An undecomino in the magnetic field B = 2

· ■ · · · ·
· ■ ■ ■ ■ ■
■ ■ ■ ■ ■ ·

These unit squares have the origin at the picture's lower left corner. Bound the lowest eigenvalue λ₁ of the continuum (−i∇ − A)², with curl A = B and hard walls.

Bounds, including that on |A|, are rounded outwards (lower ones down, upper ones up). Percentages come from the printed bounds.

The flux is 2×11/2π = 3.50 quanta. Take A = B(−0.7y + 0.9, 0.3x − 0.7).

hull corner | A/B | squared
(6, 1) | (0.2, 1.1) | 1.25
(6, 2) | (−0.5, 1.1) | 1.46
(2, 3) | (−1.2, −0.1) | 1.45
(1, 3) | (−1.2, −0.4) | 1.6
(0, 1) | (0.2, −0.7) | 0.53
(0, 0) | (0.9, −0.7) | 1.3
(5, 0) | (0.9, 0.8) | 1.45

So |A| ≤ 1.27B, and by the triangle inequality no √λₙ moves faster than 1.27 per unit of B. If the bound so carried for level n exceeds Ritz value n − 1, Lehmann–Goerisch restores tight lower bounds below n. Each step thus spends at least one level. At B = 0, where Lehmann–Goerisch starts the chain from Liu's bound on a higher level, 2.9935 ≤ λ₁ ≤ 2.9937. Each row carries one bound to the next field, checks it against the Ritz value below it, and encloses λ₁ there.

at the old B | new B | carried bound | Ritz | λ₁
λ₂₉ ≥ 43.55 | 0.02 | (√43.55 − 0.0254)² ≥ 43.21 | λ₂₈ ≤ 42.17 | 2.993 to 2.994
λ₂₈ ≥ 41.72 | 0.04 | (√41.72 − 0.0254)² ≥ 41.39 | λ₂₇ ≤ 40.65 | 2.993 to 2.994
λ₂₅ ≥ 39.32 | 0.06 | (√39.32 − 0.0254)² ≥ 39.00 | λ₂₄ ≤ 38.23 | 2.993 to 2.995
λ₂₄ ≥ 37.76 | 0.14 | (√37.76 − 0.1016)² ≥ 36.52 | λ₂₃ ≤ 35.66 | 2.995 to 2.996
λ₂₃ ≥ 35.37 | 0.18 | (√35.37 − 0.0508)² ≥ 34.76 | λ₂₂ ≤ 34.17 | 2.996 to 2.998
λ₂₂ ≥ 33.91 | 0.24 | (√33.91 − 0.0762)² ≥ 33.02 | λ₂₁ ≤ 32.66 | 2.999 to 3.000
λ₂₀ ≥ 31.57 | 0.34 | (√31.57 − 0.127)² ≥ 30.15 | λ₁₉ ≤ 29.90 | 3.005 to 3.006
λ₁₉ ≥ 29.62 | 0.46 | (√29.62 − 0.1524)² ≥ 27.98 | λ₁₈ ≤ 27.53 | 3.015 to 3.017
λ₁₈ ≥ 27.37 | 0.5 | (√27.37 − 0.0508)² ≥ 26.84 | λ₁₇ ≤ 26.41 | 3.019 to 3.021
λ₁₇ ≥ 26.30 | 0.58 | (√26.30 − 0.1016)² ≥ 25.26 | λ₁₆ ≤ 24.89 | 3.029 to 3.030
λ₁₆ ≥ 24.79 | 0.64 | (√24.79 − 0.0762)² ≥ 24.03 | λ₁₅ ≤ 23.84 | 3.036 to 3.037
λ₁₅ ≥ 23.62 | 0.7 | (√23.62 − 0.0762)² ≥ 22.88 | λ₁₄ ≤ 22.62 | 3.045 to 3.046
λ₁₃ ≥ 22.29 | 0.86 | (√22.29 − 0.2032)² ≥ 20.41 | λ₁₂ ≤ 20.19 | 3.071 to 3.072
λ₁₂ ≥ 20.17 | 1.08 | (√20.17 − 0.2794)² ≥ 17.73 | λ₁₁ ≤ 17.56 | 3.116 to 3.117
λ₁₁ ≥ 17.52 | 1.12 | (√17.52 − 0.0508)² ≥ 17.09 | λ₁₀ ≤ 16.96 | 3.125 to 3.126
λ₁₀ ≥ 16.91 | 1.28 | (√16.91 − 0.2032)² ≥ 15.28 | λ₉ ≤ 15.08 | 3.165 to 3.166
λ₉ ≥ 15.05 | 1.38 | (√15.05 − 0.127)² ≥ 14.08 | λ₈ ≤ 13.89 | 3.192 to 3.193
λ₈ ≥ 13.85 | 1.46 | (√13.85 − 0.1016)² ≥ 13.10 | λ₇ ≤ 12.94 | 3.216 to 3.217
λ₇ ≥ 12.88 | 1.6 | (√12.88 − 0.1778)² ≥ 11.63 | λ₆ ≤ 11.50 | 3.260 to 3.261
λ₆ ≥ 11.46 | 1.68 | (√11.46 − 0.1016)² ≥ 10.78 | λ₅ ≤ 10.63 | 3.287 to 3.288
λ₅ ≥ 10.56 | 1.78 | (√10.56 − 0.127)² ≥ 9.750 | λ₄ ≤ 9.503 | 3.322 to 3.323
λ₄ ≥ 9.462 | 2 | (√9.462 − 0.2794)² ≥ 7.821 | λ₃ ≤ 6.861 | 3.40715 to 3.40733

After 22 steps with 1376 quintic functions (10 s), 3.40715 ≤ λ₁ ≤ 3.40733, a width of 0.043% of the magnetic shift, which is about 3.40733 − 2.9935 = 0.41383. Also 4.722 ≤ λ₂ ≤ 4.724 and 6.856 ≤ λ₃ ≤ 6.861. The Landau bound λ₁ ≥ B reaches 59% of λ₁, and the diamagnetic bound, which is the field-free 2.9935, reaches 88%. Uncertified, the field-free state has the position covariance C ≈ [0.603, −0.001; −0.001, 0.136], so its shift B² det C/tr C ≈ 0.444 in the best linear gauge is 1.07 times the true one.